A ground-state bootstrap for a spin-½ chain of period two with XXX, YYX, XX, ZX and X terms

Each cell n ∈ ℤ has two spins ½, with Pauli matrices (Xₙ, Yₙ, Zₙ) and (X′ₙ, Y′ₙ, Z′ₙ), and

H = Σₙ [X′ₙXₙ₊₁X′ₙ₊₁ + 0.5 YₙY′ₙXₙ₊₁ + 0.25 (X′ₙXₙ₊₁ + X′ₙ) − 0.5 Z′ₙXₙ₊₁].

Without a trial state, bound ⟨Z′ₙXₙ₊₁⟩ and the energy per cell, e, in every translation-invariant ground state.

Bounds are rounded outwards (lower ones down, upper ones up). Widths and percentages come from the printed bounds.

A ground state is stationary and no local operator A can lower its energy, so ⟨[H, A]⟩ = 0 and ⟨A†[H, A]⟩ ≥ 0. For example,

[H, Xₙ] = 2i(−0.5ZₙY′ₙXₙ₊₁),
[H, Zₙ] = 2i(−0.25X′ₙ₋₁Yₙ + 0.5Z′ₙ₋₁Yₙ − 0.5Yₙ₋₁Y′ₙ₋₁Yₙ − X′ₙ₋₁YₙX′ₙ + 0.5XₙY′ₙXₙ₊₁),
[H, X′ₙ] = 2i(−0.5Y′ₙXₙ₊₁ − 0.5YₙZ′ₙXₙ₊₁),
[H, Z′ₙ] = 2i(−0.25Y′ₙ − 0.25Y′ₙXₙ₊₁ − X′ₙ₋₁XₙY′ₙ + 0.5YₙX′ₙXₙ₊₁ − Y′ₙXₙ₊₁X′ₙ₊₁).

A semidefinite program over locally translation-invariant density matrices on four spins (ordered 1, 1′, 2, …) gives only ⟨Z′ₙXₙ₊₁⟩ ≥ −1. Each line adds one equation, or the real part of one inequality, rescaled and with its strings translated to the origin. It was picked for its gain and brevity, from up to 12 violated ones tried at that step. Its value at the previous optimum and the program's new bound follow. Any last steps that gained almost nothing are left out.
- A = X′₁: ⟨Z′₁X₂ − Y₁Y′₁X₂⟩ ≥ 0 (was −1.00), and now ⟨Z′ₙXₙ₊₁⟩ ≥ −0.708.
- A = Y′₁: ⟨X′₁ + X′₁X₂ − 2Z′₁X₂ + 8X′₁X₂X′₂⟩ ≤ 0 (was 1.41), and now ⟨Z′ₙXₙ₊₁⟩ ≥ −0.697.

Starting afresh from e ≤ 1.622:
- A = Y′₁ − 2iZ′₁: ⟨4X₁ + 5X′₁ + 16X₁X′₁ + 21X′₁X₂ − 2Z′₁X₂ + 8Y₁Y′₁X₂ + 40X′₁X₂X′₂⟩ ≤ −4 (was 82.35), and now e ≤ 0.744.
- A = X′₁: ⟨Z′₁X₂ − Y₁Y′₁X₂⟩ ≥ 0 (was −1.23), and now e ≤ 0.393.
- A = 2Y′₁ + iZ′₁: ⟨4X₁ − 5X′₁ + 16X₁X′₁ + 11X′₁X₂ + 8Z′₁X₂ − 2Y₁Y′₁X₂ − 40X′₁X₂X′₂⟩ ≥ −4 (was −53.51), and now e ≤ 0.112.
The short conditions tried left ⟨Z′ₙXₙ₊₁⟩ ≤ 1 almost or wholly unchanged.

The state may be averaged over complex conjugation and over the Pauli strings that commute with H, which settles many equations. With the remaining ones that fit the window (for single strings A within it), and the inequalities of all A on k adjacent spins, the bounds are as follows. Widths are those of e, relative to the estimate |e| ≈ 1.23873 from the trial state below.

spins | k | equations | ⟨Z′ₙXₙ₊₁⟩ | e | width / |e| | time
4 | 1 | 9 | −0.692 to 1.000 | −1.259 to 0.078 | 108% | 0.1 s
5 | 2 | 42 | 0.021 to 0.867 | −1.244 to −0.527 | 58% | 1 s

A matrix-product state of bond dimension 32 has ⟨Z′ₙXₙ₊₁⟩ = 0.3865 and proves e ≤ −1.23873. On five spins:

conditions | ⟨Z′ₙXₙ₊₁⟩
equations only | −0.939 to 0.952
equations, k = 1 | −0.550 to 0.952
equations, k = 2 | 0.021 to 0.867
e ≤ −1.23873 only | 0.277 to 0.530
equations, k = 2, e ≤ −1.23873 | 0.347 to 0.468

The interval from commutators, of width 0.846, is 3.3 times wider than the one from the trial energy, of width 0.253. On five spins positivity alone gives e ≥ −1.251, and commutators raise that to −1.244, closing about 57% of its gap to −1.23873. Without a trial state, the best bounds are 0.021 ≤ ⟨Z′ₙXₙ₊₁⟩ ≤ 0.867 and −1.244 ≤ e ≤ −0.527. They come from the first table's row for five spins. The programs' certificates are not printed.